Jaynes–Cummings–Hubbard model on the chain at filling 1

Each site of the infinite chain holds any number of photons a, and one two-level atom with lowering operator σ, so that n = a†a + σ†σ counts excitations. A site has 2 neighbours.
H = −Σ_⟨ij⟩ K_ij + Σ u_i, with K_ij = a_i†a_j + h.c. and u = 3σ†σ − 6(a†σ + σ†a).
Bound e, the lowest energy per site at mean density ⟨n⟩ = 1.

Bounds and percentage ranges are rounded outwards (lower ends down, upper ends up). Gaps and other percentages come from the printed numbers.

Anderson's bound writes H as a sum of overlapping cluster Hamiltonians h, each at least its lowest level. A chemical potential handles the density: replacing u by v = u + 5n shifts e by 5. Each h conserves N = Σ n, so small N can be diagonalized (levels at or near the minimum are rounded down, to certified floors). For the tail of large N, h is bounded by a sum of one-site floors, since ±K_ij ≤ n_i + n_j, and a tangent to the lower polariton, 3/2 − √(9/4 + 36n), gives u ≥ −25/8 − 2n.
A bond has h = −K₁₂ + ½(v₁ + v₂). On |σ, σ⟩, |a, σ⟩, |a, a⟩, |aσ, 0⟩, |a², 0⟩ (symmetrized) it is [8, −3√2, 0, 0, 0; −3√2, 13/2, −3√2, −1, 0; 0, −3√2, 5, 0, −2; 0, −1, 0, 13/2, −3√2; 0, 0, −2, −3√2, 5]. For N = 0…5 the lowest levels are 0, −0.5, −0.6692, −0.48, −0.096, 0.416. For whole n the floor is 0.5n − 1.5625 ≥ 0.49n − 1.5625 on each end, so h ≥ 0.49N − 3.125, which is at least −0.185 from N = 6 on. So e ≥ −5 − 0.6692 ≥ −5.670.

For the star of bonds around a site, let h be 0.58u + 2.79n at the centre, plus the mean of 0.42u + 2.25n − K over its 2 neighbours. For N = 0…6 the lowest levels are 0, −0.363, −0.523, −0.5519, −0.453, −0.265, −0.012, and none is below 0.289 from there to N = 12. For whole n the floor is 0.63n − 1.8125 ≥ 0.2n − 1.8125 on the centre and 0.205n − 0.65625 ≥ 0.2n − 0.65625 on each of 2 tips, so h ≥ 0.2N − 3.125, which is at least −0.525 from N = 13 on. The stars add up to H with u replaced by u + 5.04n, so e ≥ −5.04 − 0.5519 ≥ −5.592.

Trial states bound e from above. The best Gutzwiller product of one-site states that was found has probabilities P(0), P(1), … ≈ 0.257, 0.524, 0.186, 0.030, 0.003, <0.001, … with |⟨a⟩| = 0.84 and |⟨σ⟩| = 0.41. From its unrounded amplitudes, on-site energy −4.0498 and hopping −1.4135 give e ≤ −5.463. Products of clusters of 2 sites, holding 1/2 of the bonds, give −5.478. Matrix-product states of bond dimension 2, 4, 8 and 12 give −5.508, −5.517, −5.518 and −5.518.

In the table, a cluster's bonds first have equal weights within a class, each with its share of its ends. Then each u, n and bond gets its own weight. The chemical potential is optimized for every entry. Sectors up to the listed N are certified one by one, on symmetric states, which hold the lowest level by Perron–Frobenius. An asterisk means that the tail's floor is reached, so a higher N could do better. Gaps from the reweighted bounds to −5.518 are relative to T = 1.39, the size of the hopping energy in the matrix-product state.
clusters | sites | N ≤ | states in the largest sector | e ≥ (equal) | e ≥ (reweighted) | gap | seconds
bonds | 2 | 18 | 37 | −5.670 | −5.670 | 11% | 0.07
stars | 3 | 12 | 301 | −5.595 | −5.592 | 5.3% | 0.7
4 consecutive sites | 4 | 26 | 23530 | −5.568 | −5.562 | 3.2% | 10
5 consecutive sites | 5 | 19 | 88266 | −5.555* | −5.551* | 2.4% | 34

For the 5 consecutive sites, leaving the weights of n, of u or of the bonds unoptimized gives −5.554, −5.554 or −5.554. With all weights free, also making equivalent sites agree on every P(n) up to n = 4 gives −5.546. Thus −5.546 ≤ e ≤ −5.518, and the Gutzwiller bound is too high by 3.9% to 6.0% of T.

With the hopping scaled by s, using reweighted stars:
s | e ≥ | Gutzwiller e ≤
1/4 | −4.751 | −4.684
1/2 | −4.959 | −4.831
3/4 | −5.255 | −5.123
5/4 | −5.952 | −5.826
3/2 | −6.325 | −6.204
2 | −7.102 | −6.990
As e is concave in s, the true hopping energy at s = 1 is at least (−7.102 + 5.518)/1 = −1.584 and at most (−5.518 + 4.959)/0.5 = −1.118.